Whole electrons as constraints: H₂SiOH⁻ as the Si–O bond stretches, (6e, 6o)

The model geometry is Cs, with these bond lengths in Å: Si–O 1.77; O–H1 0.96; Si–H2, Si–H3 1.58. Angles: H2–Si–O 99°, H1–O–Si 110°. Dihedral: H2–Si–O–H1 46°. From there Si–O is set to r = 1.77, 3.5, 4.4 and 5.7 Å, the pieces moving rigidly. At each point H is the Coulomb Hamiltonian of 6 electrons in the 6 active orbitals of a ¹A′ CASSCF/cc-pVDZ solution, with 10 inner orbitals (8 a′, 2 a″) kept full. This finite model is defined by its integrals in double precision, and its lower bounds say nothing about the continuum.

The active orbitals are rotated to diagonalize their Löwdin population on one side of the bond, A (O and H1), assigned to A if that exceeds ½, and made natural within each side. At 5.7 Å, A has orbital 1 of these (Cs labels):
1 (a′): O 2p
2 (a′): σ(Si–H); H2/H3 1s 53%, Si 3p 43%
3 (a″): σ(Si–H); H2/H3 1s 62%, Si 3p 37%
4 (a′): Si 3p
5 (a′): σ*(Si–H); H2/H3 1s 42%, Si 3p 36%
6 (a″): σ*(Si–H); Si 3p 56%, H2/H3 1s 37%

E(r) is H's lowest singlet eigenvalue, in millihartree (mEh) from −365.569 hartree, and the stretching energy is E(5.7 Å) − E(1.77 Å). Do the density-matrix lower bounds share out fractions of an electron, and what does it buy to forbid that?

Energy bounds are rounded outwards (lower ones down, upper ones up). The gaps and percentages that follow come from the printed numbers, and are rounded up where marked ≤.

⟨H⟩ is linear in the one- and two-electron density matrices (the moments), so its minimum under conditions that every state obeys is a lower bound, here certified in interval arithmetic. The minimizing moments are called the optimum. With annihilators a, occupations n = a†a and their total N, ⟨B†B⟩ ≥ 0 for any linear combination B of monomials aa (D), a†a† (Q) or a†a (G). For aaa (T1) or a†aa (T2), the three-electron terms cancel in ⟨B†B + BB†⟩ ≥ 0. The moments are spin-invariant, and obey the sum rules ⟨X(N − 6)⟩ = ⟨XS_z⟩ = 0 for X = 1 or a†a.

A count K, meaning a sum of occupations with integer coefficients, has integer eigenvalues, so ⟨(K − j)(K − j − 1)⟩ ≥ 0 for every whole j. This cut is linear in the moments. It says that if ⟨K⟩ has the fractional part f, then K's variance is at least f(1 − f), where G only asks for 0.

Full CI gives a numerically exact trial state Ψ, and a stretching energy of 126.06 mEh. Each lower bound below is followed by its gap to the trial energy, as a share of that. N_A counts the active electrons on A, and is listed by its mean and variance (rounded and uncertified).
r | E ≤ | N_A in Ψ | E ≥ by DQG | its N_A | E ≥ by DQG+T1+T2 | its N_A
1.77 Å | 0.466 | 1.259, 0.384 | −0.328 (0.63%) | 1.259, 0.384 | 0.463 (0.0024%) | 1.259, 0.384
3.5 Å | 115.238 | 1.157, 0.139 | 113.298 (1.5%) | 1.158, 0.140 | 115.231 (0.0056%) | 1.157, 0.139
4.4 Å | 125.695 | 1.015, 0.016 | 124.044 (1.3%) | 1.017, 0.018 | 125.692 (0.0024%) | 1.015, 0.016
5.7 Å | 126.526 | 1.000, 0.000 | 125.125 (1.1%) | 1.000, 0.000 | 126.524 (≤ 0.0016%) | 1.000, 0.000
At 5.7 Å neither optimum clearly breaks the cut for N_A, but other counts can still be too sharp.

At 5.7 Å, Ψ has the leading weights |122100⟩ 0.975, |111111⟩ 0.010, |120102⟩ 0.0045, |120120⟩ 0.0032 (digits are occupations), and the mean occupations 1.00, 1.98, 1.97, 1.00, 0.02, 0.02. The DQG optimum has 1.00, 1.98, 1.97, 1.00, 0.03, 0.03. A search over coefficients 0 and ±1 now adds, at first one at a time, cuts that are violated by over 0.001 (n with no arrow counts both spins). Each line describes the optimum under the cuts above it, only the first few are shown, and a sum marked ≈ was taken before rounding. From DQG, each line's cut is the best of up to six tried.

From DQG, where E ≥ 125.125:
K = n₂ + n₃ + n₅ + n₆↑ − n₄ has the mean 2.9875 and the variance 0.0077, below 0.9875×0.0125 = 0.0123 (in Ψ, 2.9882 and 0.0121). Imposing ⟨(K − 2)(K − 3)⟩ ≥ 0 gives E ≥ 125.152, with 1.9% of the gap closed.
K = n₁ + n₄ − n₅↓ has the mean 1.9876 and the variance 0.0082, below 0.9876×0.0124 = 0.0122 (in Ψ, 1.9877 and 0.0122). Imposing ⟨(K − 1)(K − 2)⟩ ≥ 0 gives E ≥ 125.202, with 5.5% of the gap closed so far.
K = n₁ + n₂↑ + n₃↑ + n₄ + n₅↓ + n₆↓ − n₂↓ − n₃↓ − n₅↑ has the mean 2.0128 and the variance 0.0105, below 0.0128×0.9872 = 0.0126 (in Ψ, 2.0120 and 0.0141). Imposing ⟨(K − 2)(K − 3)⟩ ≥ 0 gives E ≥ 125.227, with 7.3% of the gap closed so far.
K = n₁↑ + n₃↓ + n₄↑ + n₅↑ + n₆↑ − n₁↓ − n₃↑ − n₅↓ − n₆↓ has the mean 0.5000 and the variance 0.2443, below 0.5000×0.5000 = 0.2500 (in Ψ, 0.4999 and 0.2634). Imposing ⟨K(K − 1)⟩ ≥ 0 gives E ≥ 125.233, with 7.7% of the gap closed so far.
K = n₁↑ + n₂↑ + n₄↑ − n₁↓ − n₄↓ has the mean 0.9874 and the variance 0.0103, below 0.9874×0.0126 = 0.0124 (in Ψ, 0.9893 and 0.0146). Imposing ⟨K(K − 1)⟩ ≥ 0 gives E ≥ 125.259, with 9.6% of the gap closed so far.

At 3.5 Å, the orbitals are 1 [O 2p, a′], 2 [σ(Si–H), a′], 3 [σ(Si–H), a″], 4 [Si 3p, a′], 5 [σ*(Si–H), a′] and 6 [σ*(Si–H), a″], with the first on A. Ψ has the leading weights |122100⟩ 0.815, |222000⟩ 0.156, |111111⟩ 0.0087, |120102⟩ 0.0038, and the mean occupations 1.16, 1.98, 1.97, 0.84, 0.02, 0.02. The DQG optimum has 1.16, 1.98, 1.97, 0.84, 0.02, 0.03.

From DQG, where E ≥ 113.298:
K = n₁↑ + n₄↑ + n₆↑ has the mean 1.0132 and the variance 0.0106, below 0.0132×0.9868 = 0.0130 (in Ψ, 1.0121 and 0.0124). Imposing ⟨(K − 1)(K − 2)⟩ ≥ 0 gives E ≥ 113.370, with 3.7% of the gap closed.
K = n₁↑ + n₂↑ + n₄↑ has the mean 1.9876 and the variance 0.0094, below 0.9876×0.0124 = 0.0122 (in Ψ, 1.9895 and 0.0109). Imposing ⟨(K − 1)(K − 2)⟩ ≥ 0 gives E ≥ 113.455, with 8.1% of the gap closed so far.

The lower bounds after up to 15 such cuts each (at most 12 a round), with the share of each gap that the cut for N_A alone closes, and that all of them close (– if the search found none violated by over 0.001 at the start, or there was no gap):
r | DQG and cuts | N_A alone | all cuts | DQG+T1+T2 and cuts | N_A alone | all cuts
1.77 Å | −0.328 (0.63%) | – | – | 0.463 (0.0024%) | – | –
3.5 Å | 113.460 (1.4%) | – | 8.4% | 115.231 (0.0056%) | – | –
4.4 Å | 124.206 (1.2%) | – | 9.8% | 125.692 (0.0024%) | – | –
5.7 Å | 125.306 (0.97%) | – | 13% | 126.524 (≤ 0.0016%) | – | –

At 5.7 Å, DQG with cuts (6.1 s, the whole search included) is still looser than DQG+T1+T2 without (0.9 s). In this orbital space the stretching energy is at least 125.125 − 0.466 = 124.659 mEh by DQG, and at least 126.524 − 0.466 = 126.058 by DQG+T1+T2.